Anisotropic chiral Rabi model with a Stark term and a Kerr term: bounds on ⟨b†b⟩

A doublet (σz = ±1, σ₊ = σ₋† = |↑⟩⟨↓|) couples to untruncated oscillators a and b. In units of a's quantum,
H = a†a + b†b + 0.5σz + 0.25σz a†a + 0.2a†²a² + 0.2(aσ₊ + a†σ₋) + (b†σ₊ + bσ₋).
Enclose ⟨b†b⟩ in the lowest of the states that H connects to |0,0,↑⟩ (no quanta in a, none in b).

Bounds are rounded outwards (lower ones down, upper ones up), and pivots are rounded down. Widths come from the printed numbers.

bσ₋ annihilates |0,0,↑⟩, and a†σ₋ and b†σ₊ alternately generate |0,0,↑⟩, |1,0,↓⟩, |1,1,↑⟩, |2,1,↓⟩, |2,2,↑⟩, …. In this chain d(n) = ⟨n|H|n⟩ and β(n) = ⟨n−1|H|n⟩², counting sites from 0.
|j,j,↑⟩: d(2j) = j + j + 0.5 + 0.25j + 0.2j(j−1) = 0.2j² + 2.05j + 0.5, β(2j) = j.
|j+1,j,↓⟩: d(2j+1) = (j+1) + j − 0.5 − 0.25(j+1) + 0.2j(j+1) = 0.2j² + 1.95j + 0.25, β(2j+1) = 0.04(j+1).
Thus d = 0.5, 0.25, 2.75, 2.4, 5.4, 4.95, 8.45, 7.9, … and β = 0, 0.04, 1, 0.08, 2, 0.12, 3, 0.16, ….

The lowest state is a trial state for H + εb†b, whose lowest level therefore obeys E(ε) ≤ E(0) + ε⟨b†b⟩. So E(0) is needed from above, and E(±ε) from below. The state ψ = (30, −100, 35, −4, 1) has Σψ² = 12142 and Σdψ² = 450 + 2500 + 3368.75 + 38.4 + 5.4 = 6362.55, and the links subtract 2(3000√0.04 + 3500√1 + 140√0.08 + 4√2) ≥ 8290.5, so ⟨H⟩ ≤ (6362.55 − 8290.5)/12142 ≤ −0.1587. Its own value of b†b, (1225 + 16 + 2)/12142 ≈ 0.102, is no bound.

For ε = 0.05, d(2j) = 0.2j² + 2.1j + 0.5 and d(2j+1) = 0.2j² + 2j + 0.25. For any weight q > 0, a link can lower the energy by at most qψ(n)² + (β/q)ψ(n−1)², by a completed square. So H ≥ diag R, with R(n) = d(n) − q(n) − β(n+1)/q(n+1) and q(0) = 0. The weights q(2j) = 2.5j and q(2j+1) = j+1 give
R(2j) = 0.2j² + 2.1j + 0.5 − 2.5j − 0.04 = 0.2j² − 0.4j + 0.46,
R(2j+1) = 0.2j² + 2j + 0.25 − (j+1) − 0.4 = 0.2j² + j − 1.15.
Beyond site 4, R(n) ≥ R(6) = 1.06 ≥ x = −0.1539, so there the pivots of H − x, eliminated inwards by p(n) = d(n) − x − β(n+1)/p(n+1), are at least q(n). From q(5) = 3, rounding down:
p(4): 5.6539 − 0.12/3 → 5.6139
p(3): 2.6039 − 2/5.6139 → 2.2476
p(2): 2.9539 − 0.08/2.2476 → 2.9183
p(1): 0.4039 − 1/2.9183 → 0.0612
p(0): 0.6539 − 0.04/0.0612 → 0.0003
All are positive, so E(0.05) ≥ −0.1539.

For ε = −0.05, d(2j) = 0.2j² + 2j + 0.5 and d(2j+1) = 0.2j² + 1.9j + 0.25. The same q gives R(2j) = 0.2j² − 0.5j + 0.46 and R(2j+1) = 0.2j² + 0.9j − 1.15. Beyond site 4, R(n) ≥ R(6) = 0.76 ≥ x = −0.1641, and from q(5) = 3:
p(4): 5.4641 − 0.12/3 → 5.4241
p(3): 2.5141 − 2/5.4241 → 2.1453
p(2): 2.8641 − 0.08/2.1453 → 2.8268
p(1): 0.4141 − 1/2.8268 → 0.0603
p(0): 0.6641 − 0.04/0.0603 → 0.0007
So E(−0.05) ≥ −0.1641.

Hence ⟨b†b⟩ ≥ (−0.1539 + 0.1587)/0.05 = 0.096 and ⟨b†b⟩ ≤ (−0.1587 + 0.1641)/0.05 = 0.108. With more digits in the energies, and ⟨b†b⟩ ≈ 0.102 as the scale:
last site kept | ε | lower | upper | width/⟨b†b⟩
2 | ±0.1 | 0.057 | 0.143 | 0.84
2 | ±0.01 | −0.30 | 0.50 | 7.8
2 | ±0.001 | −3.86 | 4.06 | 78
4 | ±0.1 | 0.0985 | 0.1049 | 0.063
4 | ±0.01 | 0.1008 | 0.1024 | 0.016
4 | ±0.001 | 0.0972 | 0.1060 | 0.086
6 | ±0.1 | 0.0985 | 0.1048 | 0.062
6 | ±0.01 | 0.10127 | 0.10190 | 0.0062
6 | ±0.001 | 0.101548 | 0.101614 | 6.5e-4

The curvature −E″(0) ≈ 0.062 adds about 0.062|ε| to the width at small ε, while errors in the energies are divided by |ε|. From the row with last site 6 and ε = ±0.001, 0.101548 ≤ ⟨b†b⟩ ≤ 0.101614.